Boundary terms in a cluster bound for the two-orbital Kanamori model on the two-leg ladder with flux π at n = 2

Spin-½ electrons move on an infinite one-dimensional lattice with sites A and B in each cell. Each site i also has a second orbital, labelled i′. Each cell's bonds, with the far end's cell offset in brackets, are of two types:
  α: A–A(1), with t = 1, t′ = 0.5; B–B(1), with t = −1, t′ = −0.5
  β (rungs): A–B, with t = 1.5, t′ = 0.75
Each site has three bonds.

  H = Σ_bonds [−t T_ij − t′ T_i′j′] + Σ_sites [(U/2) q_i² + (U₂/2) q_i′² + ε′ q_i′ + U′ q_i q_i′ − J_H(2 S_i·S_i′ + (1/2) q_i q_i′ − P_ii′)],

with T_ij = Σ_σ (c†_iσ c_jσ + h.c.), q_i = n_i − 1, S_i the spin at i and P_ij = c†_i↑ c†_i↓ c_j↓ c_j↑ + h.c. Here U = 4, U₂ = 4, ε′ = 1, U′ = 3.2 and J_H = 0.4. There are n = 2 electrons per site, or 4 per cell, and e is the ground-state energy per site.

Take the cluster A0 B0 A1, with sites numbered 1 to 3 in that order. Sites are named by position, so B1 is site B of cell 1. Which equalities between the means of equivalent operators raise its lower bound on e most, starting from equal weights?

Bounds are rounded outwards (lower ones down, upper ones up). Gaps and percentages come from the printed numbers.

Averaging a ground state over the lattice's symmetries keeps its energy and gives equivalent terms equal means. All sites are equivalent. Symmetries may change signs of c, so within a type a hopping on a bond of opposite t counts with a minus sign. So if a cluster operator h has the same total coefficient, for each type of term, as one cell of H − μ Σ (q_i + q_i′), then 2e = ⟨h⟩, which is at least the lowest level λ of h over all sectors of particle number and Sᶻ. Each bound has its own best μ, and a cluster's means refer to a mixture of the lowest states of h with the right density. The cluster has the bonds α 13, β 12. Equal weights give
  h = −2 T_13 − T_1′3′ − 1.5 T_12 − 0.75 T_1′2′ + (4/3)(q_1² + q_1′² + q_2² + q_2′² + q_3² + q_3′²) + 2(q_1 q_1′ + q_2 q_2′ + q_3 q_3′) − (8/15)(S_1·S_1′ + S_2·S_2′ + S_3·S_3′) + (4/15)(P_11′ + P_22′ + P_33′) + (2/3)(q_1′ + q_2′ + q_3′) − μ[(2/3)(q_1 + q_1′ + q_2 + q_2′ + q_3 + q_3′)],
and e ≥ −2.6491 at μ ≈ 0.00. The largest sector has 400 states. Some of the means that should agree are (uncertified)
  q_1² 0.425, q_2² 0.712, q_3² 0.477;
  q_1′² 0.361, q_2′² 0.720, q_3′² 0.414;
  q_1 q_1′ −0.103, q_2 q_2′ −0.558, q_3 q_3′ −0.207;
  P_11′ −0.022, P_22′ −0.166, P_33′ −0.051;
  q_1′ −0.004, q_2′ −0.674, q_3′ −0.286;
  q_1 0.004, q_2 0.655, q_3 0.305.

Upper bounds come from trial states. Uncorrelated sites, filled at random so as to minimize just the on-site terms, have energy −0.2. A Hartree–Fock state in a doubled cell (local spins up to 0.44 per orbital, hardly any net spin) gives e ≤ −1.3667. Matrix-product states of bond dimension 16, 40 and 100 give e ≤ −1.5047, −1.6394 and −1.6788. A gap is the distance from a lower bound to −1.6788, relative to the energy −0.2 + 1.6788 = 1.4788 gained over the uncorrelated sites.

If operators F and G are equivalent in the lattice, a multiple of F − G may be added to h, and the best one forces ⟨F⟩ = ⟨G⟩. The sign changes can also make a mean vanish. Such operators are left out here, although forcing them to zero may gain more than any of these relations. We write X_ij = Σ_σ (c†_iσ c_jσ + h.c.)(n_i,−σ − ½) and S_ij = ½ c†_i σ c_j + h.c. (σ being the Pauli matrices). For the five types of operator whose means disagree most, among simple ones on up to three orbitals, imposing just the most violated relation gives
  q_2² T_2′3′ + q_3² T_2′3′, with mean 0.867: e ≥ −2.6047;
  −q_3′² T_23 − q_2′² T_23, with mean 0.860: e ≥ −2.6046;
  q_2′ T_23 + q_3′ T_23, with mean 0.768: e ≥ −2.6075;
  q_2 T_2′3′ + q_3 T_2′3′, with mean 0.737: e ≥ −2.6077;
  q_1′ − q_2′, with mean 0.670: e ≥ −2.6062.
Each step below makes such trials and keeps the best, reoptimizing all coefficients. An arrow is a translation, and ~ another symmetry.
step | F | G | their sites | ⟨F⟩, ⟨G⟩ before | both after | lower bound | its rise as a share of the starting gap
1 | −q_3′² T_23 | q_2′² T_23 | A1 B0 ~ B0 A1 | 0.326, −0.534 | −0.002 | −2.6046 | 4.6%
2 | X_23 | −X_32 | B0 A1 ~ A1 B0 | 0.238, −0.110 | 0.018 | −2.5416 | 6.5%
3 | q_2′ T_23 | −q_3′ T_23 | B0 A1 ~ A1 B0 | 0.184, −0.081 | 0.018 | −2.4819 | 6.2%
4 | q_2 | q_1 | B0 ~ A0 | 0.178, −0.032 | 0.022 | −2.4746 | 0.8%
5 | q_1′² | q_2′² | A0 ~ B0 | 0.325, 0.161 | 0.303 | −2.4498 | 2.6%
6 | −S_3′·S_23 | S_2′·S_23 | A1 B0 ~ B0 A1 | 0.044, −0.074 | −0.014 | −2.4290 | 2.1%
7 | P_11′ | P_22′ | A0 ~ B0 | −0.019, −0.134 | −0.023 | −2.4178 | 1.2%
8 | X_2′3′ | −X_3′2′ | B0 A1 ~ A1 B0 | 0.082, −0.034 | 0.018 | −2.4114 | 0.7%
9 | q_2² T_2′3′ | −q_3² T_2′3′ | B0 A1 ~ A1 B0 | 0.033, −0.069 | −0.020 | −2.4042 | 0.7%
10 | q_1′ | q_2′ | A0 ~ B0 | −0.017, −0.113 | −0.054 | −2.3977 | 0.7%
11 | q_1 q_1′ | q_2 q_2′ | A0 ~ B0 | −0.085, −0.134 | −0.093 | −2.3911 | 0.7%
12 | q_3² | q_2² | A1 ~ B0 | 0.403, 0.292 | 0.361 | −2.3779 | 1.4%

At step 3 the largest mismatch, 0.303 between R_22′3′ and −R_32′3′ (with R_kij = c†_k↑ c†_k↓ (c_i↓ c_j↑ + c_j↓ c_i↑) + h.c.), would have gained 0.0273, against 0.0597 for the one kept. Steps 1, 2, 3, 6, 8 and 9 bring in operators that h did not contain. Rounded to three decimals, the final certificate, at μ = 0.095, adds to h
  0.031(−q_3′² T_23 − q_2′² T_23) + 0.661(X_23 + X_32) + 0.452(q_2′ T_23 + q_3′ T_23) + 0.149(q_2 − q_1) + 0.723(q_1′² − q_2′²) + 0.412(−S_3′·S_23 − S_2′·S_23) + 0.353(P_11′ − P_22′) + 0.213(X_2′3′ + X_3′2′) + 0.385(q_2² T_2′3′ + q_3² T_2′3′) + 0.273(q_1′ − q_2′) + 0.928(q_1 q_1′ − q_2 q_2′) + 0.462(q_3² − q_2²).
With 0, 1, 2, … electrons the lowest levels are about 12.38, 5.27, −0.64, −3.16, −4.42, −4.756, −4.756, −4.756, −4.26, −1.22, 3.15, 8.79, 15.62. The proved minimum gives e ≥ −4.7565/2 ≥ −2.3783. A separate certificate, not shown, has less rounded coefficients, and its own minimum over all particle numbers gives −2.3779.

Optimizing the weights of H's terms imposes 14 relations and gives −2.4524. Whole families (on any orbitals, primed or not), with Y_ij = Σ_σ (c†_iσ c_jσ + h.c.)(n_i,−σ − n_j,−σ)², add to that:
family | more relations | lower bound | share of that gap closed
+ q_k² T_ij | 18 | −2.3978 | 7.1%
+ q_k T_ij | 18 | −2.4246 | 3.6%
+ X_ij | 16 | −2.4379 | 1.9%
+ q_i q_j² | 16 | −2.4402 | 1.6%
+ q_k S_i·S_j | 18 | −2.4487 | 0.5%
+ q_k² S_i·S_j | 18 | −2.4491 | 0.4%
+ S_k·S_ij | 18 | −2.4495 | 0.4%
+ q_i² q_j² | 5 | −2.4514 | 0.1%
+ R_kij | 18 | −2.4515 | 0.1%
+ q_i q_j | 3 | −2.4517 | 0.1%
+ the families on up to two orbitals together | 56 | −2.4312 | 2.7%
The first eight families' largest mismatches at the optimized weights are q_2² T_2′3′ 0.263 against −q_3² T_2′3′ −0.230; q_2 T_2′3′ 0.154 against −q_3 T_2′3′ −0.096; −X_3′2′ 0.053 against X_2′3′ −0.009; q_2′ q_1′² −0.003 against q_1′ q_2′² −0.033; q_3 S_2′·S_3′ −0.008 against q_2 S_2′·S_3′ −0.023; q_3² S_2′·S_3′ 0.005 against q_2² S_2′·S_3′ −0.002; −S_3′·S_23 0.017 against S_2′·S_23 −0.029; q_2² q_2′² 0.170 against q_1² q_1′² 0.162.
The families q_k q_i q_j, S_i·S_j, P_ij, T_ij and Y_ij, with 22 relations in all, gain next to nothing alone and have no row.

Result: −2.3779 ≤ e ≤ −1.6788, a gap of 47%. The lower bound comes from the separate certificate for step 12. The best mean-field energy found, −1.3667, is too high by 0.3121 to 1.0112.